Three spinless fermions in a box with two barriers, in one dimension

Three spinless fermions (ħ = m = 1) move in the continuum between hard walls at x = ±3, in the potential v(x) = 2χ[−1.25, −0.75] + 0.5χ[0.5, 1.5], where χ is 1 on its interval and 0 elsewhere. They have the softened dipolar repulsion w(r) = 0.5/(r² + 0.5625)^(3/2). E is the lowest level, and E′ the second level.

Bounds, including those on w, one-particle levels and Onsager's cost, are rounded outwards (lower ones down, upper ones up). Tabulated gaps come from the printed numbers.

The lowest one-particle levels are:
orbital | free wavenumber | energy to first order in v | certified at least
1 | (1/6)π | 0.137 + 0.372 | 0.437
2 | (1/3)π | 0.548 + 0.364 | 0.848
3 | (1/2)π | 1.234 + 0.047 | 1.278
4 | (2/3)π | 2.193 + 0.336 | 2.549
5 | (5/6)π | 3.427 + 0.319 | 3.767
Dropping w gives E ≥ 0.437 + 0.848 + 1.278 = 2.563, and w ≥ w(6) ≥ 0.002 for each of three pairs raises that to 2.569.

Onsager: w is positive definite, so the three particles with countercharges 0.7, 0.8 and 0.7 at −2, 0 and 1.75 have energy ≥ 0, self-terms included. In place of their repulsion, v gains 0.7w(|x + 2|) + 0.8w(|x|) + 0.7w(|x − 1.75|), at a cost of ½(3 + 0.7² + 0.8² + 0.7²)w(0) + 0.56w(1.75) + 0.56w(2) + 0.49w(3.75) ≤ 2.812. The new levels give E ≥ 1.144 + 1.503 + 2.009 − 2.812 = 1.844, worse than dropping w.

A preliminary trial state gives E ≤ 2.82. Bazley's inequality w ≥ P[P(w + c)⁻¹P]⁻¹P − c holds for any projection P and shift c > 0. If P keeps the orbital products with energy under the cutoff 2.82 + 3c, all others stay at or above 2.82, and a finite matrix gives the bound. Projected singly, the pairs in the orbitals (1,2,3), even or odd under exchange, would trade means for harmonic means:
pair | number | ⟨w⟩ | 1/⟨1/(w + 0.3)⟩ − 0.3
(1,2) odd | 1 | 0.220 − 0.148 ≈ 0.072 | 0.053
(1,3) odd | 1 | 0.291 − 0.180 ≈ 0.111 | 0.084
(2,3) odd | 1 | 0.282 − 0.203 ≈ 0.079 | 0.053
First order is about 2.563 + 0.072 + 0.111 + 0.079 ≈ 2.825. The cutoff 3.72 keeps one state and gives 2.765. The best trial state's main configurations in the first eight orbitals have these uncertified weights.
orbitals | energy | in that matrix's lowest state | in the best trial state
(1,2,3) | 0.437 + 0.848 + 1.278 = 2.563 | 1.0000 | 0.9956
(1,3,4) | 0.437 + 1.278 + 2.549 = 4.264 | left out | 0.0031
(2,3,5) | 0.848 + 1.278 + 3.767 = 5.893 | left out | 0.0003
(2,3,4) | 0.848 + 1.278 + 2.549 = 4.675 | left out | 0.0003
all others | – | under 0.0005 | 0.0007

Rayleigh–Ritz gives upper bounds, and gaps are relative to w's effect, 0.254.
c | cutoff | states | lower | upper | gap | time
0.3 | 3.72 | 1 | 2.765 | 2.828 | 25% | 20 ms
0.7 | 4.92 | 4 | 2.795 | 2.821 | 10% | 20 ms
1.5 | 7.32 | 12 | 2.8111 | 2.8186 | 3.0% | 20 ms
3 | 11.82 | 31 | 2.8154 | 2.8170 | 0.63% | 30 ms
7 | 23.82 | 120 | 2.81641 | 2.81658 | 0.067% | 40 ms
15 | 47.82 | 407 | 2.816477 | 2.816553 | 0.030% | 90 ms
30 | 92.82 | 1218 | 2.816478 | 2.816552 | 0.029% | 0.70 s
So 2.816478 ≤ E ≤ 2.816552. Even without w, the enclosures of the orbital energies would leave a gap of 7.7×10⁻⁵. The trial state has ⟨Σw⟩ ≈ 0.242 and largest natural occupations 1.000, 1.000, 1.000, under 0.001.

The same method encloses the other states.
state | bound without w | main orbitals and weight | lower | upper | minus E
second level | 3.834 | (1,2,4), 98% | 4.20583 | 4.20595 | [1.389278, 1.389472]
third level | 4.264 | (1,3,4), 98% | 4.708333 | 4.708425 | [1.891781, 1.891947]

Other repulsions give:
w | E | E′ − E
0.05/(r² + 0.5625)^(3/2) | [2.59068, 2.59077] | [1.28390, 1.28412]
0.125/(r² + 0.5625)^(3/2) | [2.62950, 2.62959] | [1.30279, 1.30300]
0.25/(r² + 0.5625)^(3/2) | [2.69310, 2.69318] | [1.33303, 1.33323]
0.75/(r² + 0.5625)^(3/2) | [2.93524, 2.93532] | [1.44066, 1.44087]